Local energies of the spin-1 XXZ comb with single-ion anisotropy

Each cell n ∈ ℤ has spins aₙ and bₙ of length 1 (ħ = 1), and

H = Σₙ [aˣₙaˣₙ₊₁ + aʸₙaʸₙ₊₁ + 2 (aᶻₙaᶻₙ₊₁ + aˣₙbˣₙ + aʸₙbʸₙ) + 4 aᶻₙbᶻₙ − (aᶻₙ)² − (bᶻₙ)²].

Bound the ground-state energy per cell, e, by Barta's inequality with Jastrow functions.

Bounds are rounded outwards (lower ones down, upper ones and ⟨H⟩ up), but values after ≈ are rounded to the nearest. Gaps come from the printed bounds.

Turning a₁, b₂, a₃, b₄, … by π about z leaves no positive off-diagonal element. The ground state is then nonnegative, so for any ψ > 0, e is an average of the local energy Hψ/ψ per cell over configurations, and at least its minimum. For spins of length s and z component m, put ψ = φ Π √binomial(2s, s + m). A step from m to m ± 1 then contributes s ∓ m in place of a square root. A pattern lists the sites in the order a₁, b₁, a₂, … and repeats. In patterns, +, 0 and − are m = 1, 0 and −1.

For φ = 1 the local energy is 4 on ++, −1 on +0, −8 on +−, −4 on 0+, −10.5 on +0−+ and −14 on +−−+, and a search of all patterns finds nothing lower than −14.

For φ = Πₙ u^((aᶻₙ)² + (bᶻₙ)²), lowering aᶻₙ and raising aᶻₙ₊₁ multiplies φ by u^(−2aᶻₙ + 2aᶻₙ₊₁ + 2); lowering aᶻₙ and raising bᶻₙ, by u^(−2aᶻₙ + 2bᶻₙ + 2) (with the values before the move).

pattern | local energy | at u = 7/4
++ | 4 | 4.0000
+0 | −1 | −1.0000
+− | −4 − 4u⁻² | −5.3061
0+ | −3 − u² | −6.0625
00 | −3u² | −9.1875
+0−+ | −6.5 − 4u⁻² | −7.8061
+−−+ | −8 − 6u⁻² | −9.9592

Each piece of the local energy depends on at most three consecutive spins, so a configuration is a path through overlapping words, and the lowest is a cycle. The table shows a few, including the lowest from a search of them all, the pattern +−−+, so e ≥ −488/49 ≈ −9.9592.

For φ = Πₙ u^((aᶻₙ)²) v^(aᶻₙbᶻₙ) w^((bᶻₙ)²) t^(bᶻₙaᶻₙ₊₁), lowering aᶻₙ and raising aᶻₙ₊₁ multiplies φ by u^(−2aᶻₙ + 2aᶻₙ₊₁ + 2) v^(−bᶻₙ + bᶻₙ₊₁) t^(−bᶻₙ₋₁ + bᶻₙ); lowering aᶻₙ and raising bᶻₙ, by u^(−2aᶻₙ + 1) v^(aᶻₙ − bᶻₙ − 1) w^(2bᶻₙ + 1) t^(−bᶻₙ₋₁ + aᶻₙ₊₁).

pattern | local energy | at u = 4/3, v = 2/3, w = 4/3, t = 5/3
++ | 4 | 4.0000
+0 | 1 − 2u⁻¹wt | −2.3333
+− | −4 − 4u⁻¹vw⁻¹t² | −8.1667
0+ | −1 − 2uw⁻¹t − u² | −6.1111
++−− | −2u⁻²v⁻²t² | −7.0313
+−00 | −3 − 2u⁻¹vw⁻¹ − vt⁻¹ − 0.5(uv⁻¹wt⁻² + uv⁻¹wt²) | −8.3337
+−0− | −4.5 − 2u⁻¹vw⁻¹t − uw⁻¹t² | −8.5278
+−−+ | −8 − 2u⁻²v²t⁻² − 4u⁻¹vw⁻¹t⁻² | −8.7200
0+0− | −1 − 2uw⁻¹t⁻¹ − 0.5(u²v⁻²t² + u²v²t⁻²) | −7.8978

With words of five spins, the search finds no cycle below the pattern +−−+, so e ≥ −8.72.

A matrix-product state of bond dimension 32 gives e ≤ −8.4745. Each row below optimizes one factor for every product of z components of its type and of even degree. Distances count places in the order above. The factors printed above were simplified, so a row of the same type can do better. A gap is the distance to −8.4745 as a fraction of that bound's depth below the infinite-temperature energy of −4/3.

products | factors | e ≥ | gap | some lowest patterns | ⟨H⟩ in ψ | time
one site | 2 | −9.831 | 19% | 00, +−−+ | −3.682 | 0.01 s
pairs, distance ≤ 1 | 4 | −8.646 | 2.4% | ++−−, +−−+, 0+0− | −5.817 | 0.03 s
pairs, distance ≤ 2 | 6 | −8.555 | 1.1% | −+, +−−+, 0+0− | −7.203 | 0.07 s
pairs, distance ≤ 3 | 8 | −8.531 | 0.79% | +−−+, 0+0−, +−+−+−−+−+−+ | −7.164 | 0.4 s
degree ≤ 4, distance ≤ 1 | 6 | −8.614 | 2.0% | 00, −+, ++−− | −5.845 | 0.03 s
degree ≤ 4, distance ≤ 2 | 16 | −8.518 | 0.61% | +−, 00, −+ | −7.715 | 0.4 s

So local energies and that state give −8.518 ≤ e ≤ −8.4745. The lower bound comes from the optimized factors of the row “degree ≤ 4, distance ≤ 2”, by a separate certificate that is not printed. For comparison, locally translation-invariant density matrices on six spins give e ≥ −8.4802 (2 s), a gap of 0.0057, which is 7.6 times narrower than the 0.0435 of local energies. Altogether, with those density matrices, −8.4802 ≤ e ≤ −8.4745.